Bounds on the spin states of a square of two-orbital ions with 11 electrons

The cluster has eight orbitals and 11 electrons, with model parameters in eV:
- ions A, B, C and D: orbitals a and b at ε = 0, with a raised by 0.3; U = 3, J = 0.7
Each atom has Σ εᵢnᵢ + U Σ nᵢ↑nᵢ↓, plus Kanamori's (U − 5J/2)nᵢnⱼ − 2J Sᵢ·Sⱼ + J(c†ᵢ↑c†ᵢ↓cⱼ↓cⱼ↑ + h.c.) for each pair of its orbitals. The hopping −t Σσ (c†ᵢσ cⱼσ + h.c.) has t = 0.6 for A(a)–B(a), B(a)–C(a), C(a)–D(a) and A(a)–D(a); t = 0.15 for A(b)–B(b), B(b)–C(b), C(b)–D(b) and A(b)–D(b).

E(S) is this finite model's lowest energy with total spin S, measured from 18.6 eV, the rounded minimum without hopping. Which spin is lowest, and how much of the Hilbert space does a proof need?

Bounds are rounded outwards (lower ones down, upper ones up, after a tiny safety margin that can shift even round values). Unless stated otherwise, differences and percentages come from the printed numbers.

Write n(s) for an atom with n electrons and spin s. The atomic multiplets used below are
- A, B, C and D: 2(1) at 1.2; 2(0) at 2.538 and 2.6; 3(1/2) at 5.8 and 6.1; 4(0) at 11.6

Sort the states of spin S into classes by the multiplet on each atom, merging classes that differ by a symmetry of the bond pattern. If a state's parts have lengths xₖ, then ⟨H⟩ ≥ Σ fₖxₖ² − 2Σ τₖₗxₖxₗ, where fₖ is class k's atomic energy and τₖₗ, for l < k, is the norm of the hopping between two classes. So this comparison matrix's lowest eigenvalue bounds E(S) from below. H also conserves the parity of the electron count in each of {A(a), B(a), C(a), D(a)} and {A(b), B(b), C(b), D(b)}, so each parity sector can have its own matrix, and E(S) is at least the least of their bounds. Numerically a lowest state lies in (even, odd) for S = 1/2 and (odd, even) for S = 3/2 and 5/2. There the matrix has 55 classes for S = 1/2, 32 classes for S = 3/2 and five classes for S = 5/2, of which the table lists the main ones. Hopping within a class lowers f by the amount shown.

class | A B C D | f | τ to earlier rows, S = 1/2 | τ to earlier rows, S = 3/2 | τ to earlier rows, S = 5/2 | x² at the bound, S = 1/2 | true weight
1 | 3(1/2) 3(1/2) 3(1/2) 2(1) | 0 | 0.225 within | no such state | no such state | 0.294 | 0.719
2 | 3(1/2) 3(1/2) 2(1) 3(1/2) | 0.3 | no such state | – | – | – | –
3 | 3(1/2) 3(1/2) 3(1/2) 2(1) | 0.3 | no such state | 0.212 to 2, 0.600 within | 0.212 to 2, 0.600 within | – | –
4 | 3(1/2) 3(1/2) 3(1/2) 2(1) | 6.1 + 5.8 + 6.1 + 1.2 − 18.6 = 0.6 | – | no such state | no such state | 0.071 | 0.00003
5 | 3(1/2) 3(1/2) 3(1/2) 2(1) | 6.1 + 6.1 + 5.8 + 1.2 − 18.6 = 0.6 | 0.735 to 4, 0.150 within | no such state | no such state | 0.119 | 0.00007
6 | 4(0) 2(1) 3(1/2) 2(1) | 1.2 | no such state | 1.12 to 2, 0.212 to 3 | 1.20 to 2, 0.212 to 3 | – | –
7 | 4(0) 3(1/2) 2(1) 2(1) | 1.2 | no such state | 0.212 to 2, 0.600 to 3, 0.198 to 6, 0.600 within | 0.212 to 2, 0.600 to 3, 0.212 to 6, 0.600 within | – | –
8 | 3(1/2) 3(1/2) 3(1/2) 2(0) | 1.4 | 0.249 to 1, 0.130 within | no such state | no such state | 0.033 | 0.031
9 | 4(0) 3(1/2) 2(1) 2(1) | 1.5 | 0.849 to 4, 0.150 to 5, 0.150 within | no such state | no such state | 0.033 | 0.00003
10 | 3(1/2) 3(1/2) 3(1/2) 2(0) | 1.638 | 0.868 to 1, 0.101 to 5, 0.501 to 8, 0.0455 within | no such state | no such state | 0.095 | 0.080
11 | 3(1/2) 3(1/2) 3(1/2) 2(0) | 1.938 | no such state | 1.00 to 2 | no such state | – | –
12 | 4(0) 2(1) 3(1/2) 2(0) | 2.538 | 0.868 to 1, 0.117 to 5, 0.101 to 9, 0.150 to 10 | no such state | no such state | 0.039 | 0.051
13 | 4(0) 3(1/2) 2(1) 2(0) | 2.538 | 0.868 to 1, 0.117 to 5, 0.0750 to 12 | no such state | no such state | 0.031 | 0.045
14 | 4(0) 2(1) 3(1/2) 2(0) | 2.838 | no such state | 0.708 to 3, 0.613 to 7, 0.212 to 11 | no such state | – | –
the rest | … | … | … | … | … | 0.285 | 0.074

With their entries unrounded, the whole matrices' lowest eigenvalues are at least −2.060, −2.094 and −0.969. Next, keep all states below a cut in f. Alone they give an upper bound. Keeping their coupling to the rest, whose own block is replaced by floors from its comparison matrix, gives a lower bound. For S = 1/2 the cuts keep 96, 376, 876 and 984 of 1008 states. The last row is a verified diagonalization, and the others took 6.3 s in all.

method | E(1/2) | E(3/2) | E(5/2)
classes by charge alone | ≥ −2.712 | ≥ −2.502 | ≥ −1.644
classes by multiplet | ≥ −2.238 | ≥ −2.094 | ≥ −1.038
classes by multiplet and parity | ≥ −2.238 | ≥ −2.094 | ≥ −1.038
cut at 1 eV | [−2.238, −0.313] | [−1.882, −0.336] | [−0.875, −0.367]
cut at 3 eV | [−1.579, −0.990] | [−1.256, −1.031] | [−0.852, −0.851]
cut at 6 eV | [−1.304, −1.288] | [−1.223, −1.222] | [−0.852, −0.851]
cut at 10 eV | [−1.303, −1.302] | [−1.223, −1.222] | [−0.852, −0.851]
all states | [−1.3024, −1.3023] | [−1.2227, −1.2226] | [−0.8511, −0.8510]

For S = 1/2 the multiplet bound in the sector shown misses the last row's upper end by 0.7577 eV, or 58% of |E(1/2)|, which measures the gain from hopping. Making the true state's couplings between classes all negative accounts for 19% of the unrounded slack; that part is interference around loops of classes. The ground state is a doublet, and the quartet is 79.6 to 79.8 meV higher. Given its upper bound, the rows down to the cut at 3 eV already exclude the other spins shown.

With every hopping scaled, the bound by multiplet and parity and a numerical eigenvector give these brackets.

factor | E(1/2) | E(3/2) | E(5/2) | width/|E(1/2)|
0.25 | [−0.161, −0.131] | [−0.150, −0.120] | [−0.07501, −0.07499] | 23%
0.5 | [−0.597, −0.419] | [−0.581, −0.365] | [−0.233, −0.181] | 42%
1.5 | [−4.163, −2.443] | [−3.806, −2.346] | [−2.008, −1.568] | 70%
2 | [−6.210, −3.728] | [−5.597, −3.557] | [−2.991, −2.302] | 67%